Ground-state energy in 5 dimensions of matter with the Riesz repulsion 1/r¹⁰

Identical classical particles lie in 5 dimensions at mean density 1, with the pair energy v(r) = 1/r¹⁰. Bound e₀, the infimum of the energy per particle e over all periodic configurations, with any cell and any number of particles in it.

Bounds are rounded outwards (lower ones down, upper ones up). Gaps come from the printed bounds.

The potential is a mixture of Gaussians, v = ∫ exp(−τr²) dμ with dμ = τ⁴ dτ/Γ(5). Each is positive and has a positive transform, so it contributes at least the larger of 0 and [(π/τ)^(5/2) − 1]/2. So split v at τ = π into the narrow part s = Γ(5, πr²)/(Γ(5) r¹⁰) and the wide part w, with ŵ(k) = ∫₀^π (π/τ)^(5/2) exp(−π²k²/τ) dμ. Poisson summation gives
e = b + ½ Σ n s(r) + ½ Σ m ŵ(k),
where n is the mean number of partners at distance r, m ≥ 0 is the Bragg intensity at |k| > 0 (1 for each reciprocal vector of a lattice), and transforms use exp(−2πik·x). Both sums are nonnegative, as in Onsager's argument, so e₀ ≥ b = [ŵ(0) − w(0)]/2 ≈ (5.1003 − 2.5502)/2, which rounds down to 1.2750.

The lowest six of 8 crystals, with both sums taken over all shells and their tails bounded:
crystal | first two r (n) | ½ Σ n s | first two k (m) | ½ Σ m ŵ | e, at most
D₅ | 1.231 (40), 1.741 (90) | 1.215 | 1.149 (10), 1.284 (32) | 0.283 | 2.774
D₅* | 1.149 (10), 1.284 (32) | 1.3005 | 1.231 (40), 1.741 (90) | 0.2797 | 2.856
A₅⁺³ | 1.202 (30), 1.473 (30) | 1.3045 | 1.176 (20), 1.358 (30) | 0.2883 | 2.868
A₅⁺² | 1.176 (20), 1.358 (30) | 1.3330 | 1.202 (30), 1.473 (30) | 0.2874 | 2.896
A₅ | 1.182 (30), 1.672 (90) | 1.572 | 1.092 (12), 1.381 (30) | 0.334 | 3.181
D₅⁺ | 1.118 (16), 1.414 (40) | 1.8445 | 1.118 (16), 1.414 (40) | 0.3383 | 3.458

The sums can't both be small. For any radial Schwartz function g, Σ n g(r) − Σ m ĝ(k) = ĝ(0) − g(0), so g ≤ s and ĝ ≥ −ŵ give Cohn and Kumar's bound e₀ ≥ b + [ĝ(0) − g(0)]/2. One shell, the same in r and k, satisfies this identity for every cubic in x = πr² times e⁻ˣ if 8x² − 54x + 63 = 0 and n = m = eˣ/((4/5)x − 1). The larger root is x = 5.250, so r = 1.2927 and n = 59.55. A cubic can thus gain at most (59.55/2)(0.03052 + 0.007967), which rounds up to 1.15. With x = πr² and y = πk², the transform takes x, x², x³ times e⁻ˣ to 2.5 − y, 8.75 − 7y + y², 39.375 − 47.25y + 13.5y² − y³ times e⁻ʸ. So
g = (2.29 + 0.554x + 0.573x² − 0.105x³) e⁻ˣ has
ĝ = (4.554375 + 0.39625y − 0.8445y² + 0.105y³) e⁻ʸ.
Interval arithmetic proves both inequalities for this pair, which gains 1.1321875: e₀ ≥ 2.40.

Optimized polynomials, verified in the same way. Gaps are relative to the upper bound. The shells (uncertified) are the first with a weight over 0.001 in the relaxed optimum, the cheapest n, m ≥ 0 that obey Poisson's formula to that degree. No configuration need have them.
degree | r (n) | k (m) | lower bound | gap | seconds
3 | 1.293 (59.6) | 1.293 (59.6) | 2.421 | 13% | 0.09
7 | 1.265 (49.9), 1.967 (270) | 1.265 (49.9), 1.967 (270) | 2.564 | 7.6% | 0.1
11 | 1.262 (48.9), 1.929 (217) | 1.262 (48.9), 1.929 (217) | 2.581 | 7.0% | 0.1
19 | 1.261 (48.6), 1.915 (199) | 1.261 (48.6), 1.915 (199) | 2.585 | 6.8% | 0.2
31 | 1.261 (48.6), 1.915 (198) | 1.261 (48.6), 1.915 (198) | 2.586 | 6.8% | 0.4
So 2.586 ≤ e₀ ≤ 2.774.

On the D₅ crystal, the slack n (s − g)/2 or m (ŵ + ĝ)/2 of the last g is shared as 11.6% at r = 1.231, 20.5% at r = 1.741, 3.2% at r = 2.132, 32.4% at k = 1.149, 2.0% at k = 1.284, 26.8% at k = 1.625 and 3.5% farther out.

With the g of degree 31, Σ n (s − g) is at most twice the gap of 0.188 in any configuration at least as good as the best crystal here. For r ≤ 1, s − g ≥ 0.45, so a particle averages at most 0.84 partners there, where an ideal gas has 5.3.